Anisotropic Rabi model with a Kerr term: bounds on ⟨σz⟩

A doublet (σz = ±1, σ₊ = σ₋† = |↑⟩⟨↓|) couples to an untruncated oscillator a. In units of a's quantum,
H = a†a + 2.5σz + 0.1a†²a² + 0.8(aσ₊ + a†σ₋) + 0.6(a†σ₊ + aσ₋).
Enclose ⟨σz⟩ in the lowest of the states that H connects to |0,↓⟩ (no quanta).

Bounds are rounded outwards (lower ones down, upper ones up), and pivots are rounded down. Widths come from the printed numbers.

aσ₊ annihilates |0,↓⟩, and a†σ₊ and a†σ₋ alternately generate |0,↓⟩, |1,↑⟩, |2,↓⟩, |3,↑⟩, |4,↓⟩, …. In this chain d(n) = ⟨n|H|n⟩ and β(n) = ⟨n−1|H|n⟩², counting sites from 0.
|2j,↓⟩: d(2j) = 2j − 2.5 + 0.1(2j)(2j−1) = 0.4j² + 1.8j − 2.5, β(2j) = 0.64(2j).
|2j+1,↑⟩: d(2j+1) = (2j+1) + 2.5 + 0.1(2j+1)(2j) = 0.4j² + 2.2j + 3.5, β(2j+1) = 0.36(2j+1).
Thus d = −2.5, 3.5, −0.3, 6.1, 2.7, 9.5, 6.5, 13.7, … and β = 0, 0.36, 1.28, 1.08, 2.56, 1.8, 3.84, 2.52, ….

The lowest state is a trial state for H + εσz, whose lowest level therefore obeys E(ε) ≤ E(0) + ε⟨σz⟩. So E(0) is needed from above, and E(±ε) from below. The state ψ = (100, −11, 6, −1) has Σψ² = 10158 and Σdψ² = −25000 + 423.5 − 10.8 + 6.1 = −24581.2, and the links subtract 2(1100√0.36 + 66√1.28 + 6√1.08) ≥ 1481.8, so ⟨H⟩ ≤ (−24581.2 − 1481.8)/10158 ≤ −2.5657. Its own value of σz, (−10000 + 121 − 36 + 1)/10158 ≈ −0.976, is no bound.

For ε = 0.05, d(2j) = 0.4j² + 1.8j − 2.55 and d(2j+1) = 0.4j² + 2.2j + 3.55. For any weight q > 0, a link can lower the energy by at most qψ(n)² + (β/q)ψ(n−1)², by a completed square. So H ≥ diag R, with R(n) = d(n) − q(n) − β(n+1)/q(n+1) and q(0) = 0. The weights q(2j) = 2j and q(2j+1) = 2(2j+1) give
R(2j) = 0.4j² + 1.8j − 2.55 − 2j − 0.18 = 0.4j² − 0.2j − 2.73,
R(2j+1) = 0.4j² + 2.2j + 3.55 − 2(2j+1) − 0.64 = 0.4j² − 1.8j + 0.91.
Beyond site 3, R(n) ≥ R(4) = −1.53 ≥ x = −2.6148, so there the pivots of H − x, eliminated inwards by p(n) = d(n) − x − β(n+1)/p(n+1), are at least q(n). From q(4) = 4, rounding down:
p(3): 8.7648 − 2.56/4 → 8.1248
p(2): 2.2648 − 1.08/8.1248 → 2.1318
p(1): 6.1648 − 1.28/2.1318 → 5.5643
p(0): 0.0648 − 0.36/5.5643 → 0.0001
All are positive, so E(0.05) ≥ −2.6148.

For ε = −0.05, d(2j) = 0.4j² + 1.8j − 2.45 and d(2j+1) = 0.4j² + 2.2j + 3.45. The same q gives R(2j) = 0.4j² − 0.2j − 2.63 and R(2j+1) = 0.4j² − 1.8j + 0.81. Beyond site 3, R(n) ≥ R(4) = −1.43 ≥ x = −2.5172, and from q(4) = 4:
p(3): 8.5672 − 2.56/4 → 7.9272
p(2): 2.2672 − 1.08/7.9272 → 2.1309
p(1): 5.9672 − 1.28/2.1309 → 5.3665
p(0): 0.0672 − 0.36/5.3665 → 0.0001
So E(−0.05) ≥ −2.5172.

Hence ⟨σz⟩ ≥ (−2.6148 + 2.5657)/0.05 = −0.982 and ⟨σz⟩ ≤ (−2.5657 + 2.5172)/0.05 = −0.97. With more digits in the energies:
last site kept | ε | lower | upper | width/range of σz
1 | ±0.1 | −1.05 | −0.90 | 0.075
1 | ±0.01 | −1.67 | −0.28 | 0.70
1 | ±0.001 | −8.0 | 6.0 | 7.0
3 | ±0.1 | −0.9774 | −0.9749 | 0.0013
3 | ±0.01 | −0.9796 | −0.9727 | 0.0035
3 | ±0.001 | −1.010 | −0.943 | 0.034
6 | ±0.1 | −0.9770 | −0.9752 | 9.0e-4
6 | ±0.01 | −0.97625 | −0.97607 | 9.0e-5
6 | ±0.001 | −0.976170 | −0.976151 | 9.5e-6

The curvature −E″(0) ≈ 0.017 adds about 0.017|ε| to the width at small ε, while errors in the energies are divided by |ε|. From the row with last site 6 and ε = ±0.001, −0.976170 ≤ ⟨σz⟩ ≤ −0.976151.